Frustrating spins 1/2 on a triangulated polyhedron with 9 vertices

All 9 sites have spin s = 1/2. H = Σ J Sᵢ·Sⱼ over 21 bonds:
J = 2 on 1–4, 1–5, 2–5, 2–6, 3–4, 3–6, 4–7, 4–8, 5–8, 5–9, 6–7, 6–9
J = −1 on 1–2, 1–3, 2–3, 7–8, 7–9, 8–9
J = x on 4–5, 4–6, 5–6
As x rises from 0, bound the first point x* at which the ground state's total spin changes.

Bounds are rounded outwards (lower ones down, upper ones up), and the intercepts and slopes of the states' lines are rounded up. Percentages come from the printed bounds.

Write H = A + xB. For x ≤ 0, Lieb–Mattis applies to the sublattices {1,2,3,7,8,9} and {4,5,6}, of spins 6×1/2 = 3 and 3×1/2 = 3/2, so S = 3/2. Let E be the lowest energy with S = 3/2, and F that of the other 4 sectors. Certified diagonalization (<0.1 s) gives, at x = 0:
S | multiplets | energy ≥ | slope ⟨B⟩ ≤
1/2 | 42 | −8.076 | 0.612
3/2 | 48 | −10.144 | 0.644
5/2 | 27 | −6.526 | 0.677
7/2 | 8 | −1.501 | 0.751
9/2 | 1 | 4.499 | 0.751

Split B into solvable pieces, with S(…) summing spins:
  0.5 S(4,5,6)² ≥ 0.5×(1/2)×(3/2) = 0.375
Subtract the squares' s(s+1) terms, 1.5×0.75 = 1.125. So B ≥ 0.375 − 1.125 = −0.75. By Weyl, F ≥ −8.076 − 0.75x while E's state at x = 0 gives E ≤ −10.143 + 0.644x, so x* ≥ 2.067/1.394 ≥ 1.48.

E and F are concave, so they lie above their chords and below their states' lines ⟨A⟩ + x⟨B⟩. The spin holds while one of E's lines is under F's chords, and has changed once one of F's lines is under E's chords. A coarse scan first finds the spin changed at x = 5, so start there.
x = 5: E ≥ −8.137 with line −4.425 − 0.742x, and F ≥ −8.463 (S = 5/2) with line −4.729 − 0.746x.
  −10.143 + 0.644x minus F's chord is −2.067 at 0 and 1.54 at 5, so x* ≥ 5×2.067/3.607 ≥ 2.86.
  −4.729 − 0.746x minus E's chord is 5.415 at 0 and −0.322 at 5, so x* ≤ 5×5.415/5.737 ≤ 4.72.
x = 4: E ≥ −8.159 with line −9.019 + 0.216x, and F ≥ −7.717 (S = 5/2) with line −4.733 − 0.745x.
  [0, 4] is safe: at worst, at 4, −8.155 < −7.717.
  −9.019 + 0.216x minus F's chord is −0.438 at 4 and 0.524 at 5, so x* ≥ 4 + 1×0.438/0.962 ≥ 4.45.
  −4.729 − 0.746x minus E's chord is 0.446 at 4 and −0.322 at 5, so x* ≤ 4 + 1×0.446/0.768 ≤ 4.59.
x = 4.65: E ≥ −8.072 with line −8.302 + 0.05x, and F ≥ −8.202 (S = 5/2) with line −4.73 − 0.746x.
  −8.302 + 0.05x minus F's chord is −0.385 at 4 and 0.1325 at 4.65, so x* ≥ 4 + 0.65×0.385/0.5175 ≥ 4.483.
  −4.73 − 0.746x minus E's chord is 0.445 at 4 and −0.1269 at 4.65, so x* ≤ 4 + 0.65×0.445/0.5719 ≤ 4.506.
x = 4.5: E ≥ −8.0821 with line −8.4855 + 0.0897x, and F ≥ −8.0895 (S = 5/2) with line −4.731 − 0.7463x.
  −8.4855 + 0.0897x minus F's chord is −0.4097 at 4 and 0.00765 at 4.5, so x* ≥ 4 + 0.5×0.4097/0.41735 ≥ 4.4908.
  −4.731 − 0.7463x minus E's chord is 0.4428 at 4 and −0.00725 at 4.5, so x* ≤ 4 + 0.5×0.4428/0.45005 ≤ 4.4920.

So 4.4908 ≤ x* ≤ 4.4920. The width is 0.027% of the lower end, and Weyl's bound reached 33% of that end. Classical spins start to cant near 2.29. Further diagonalization finds a ground state with S = 5/2 at x = 4.51, 5 and 10.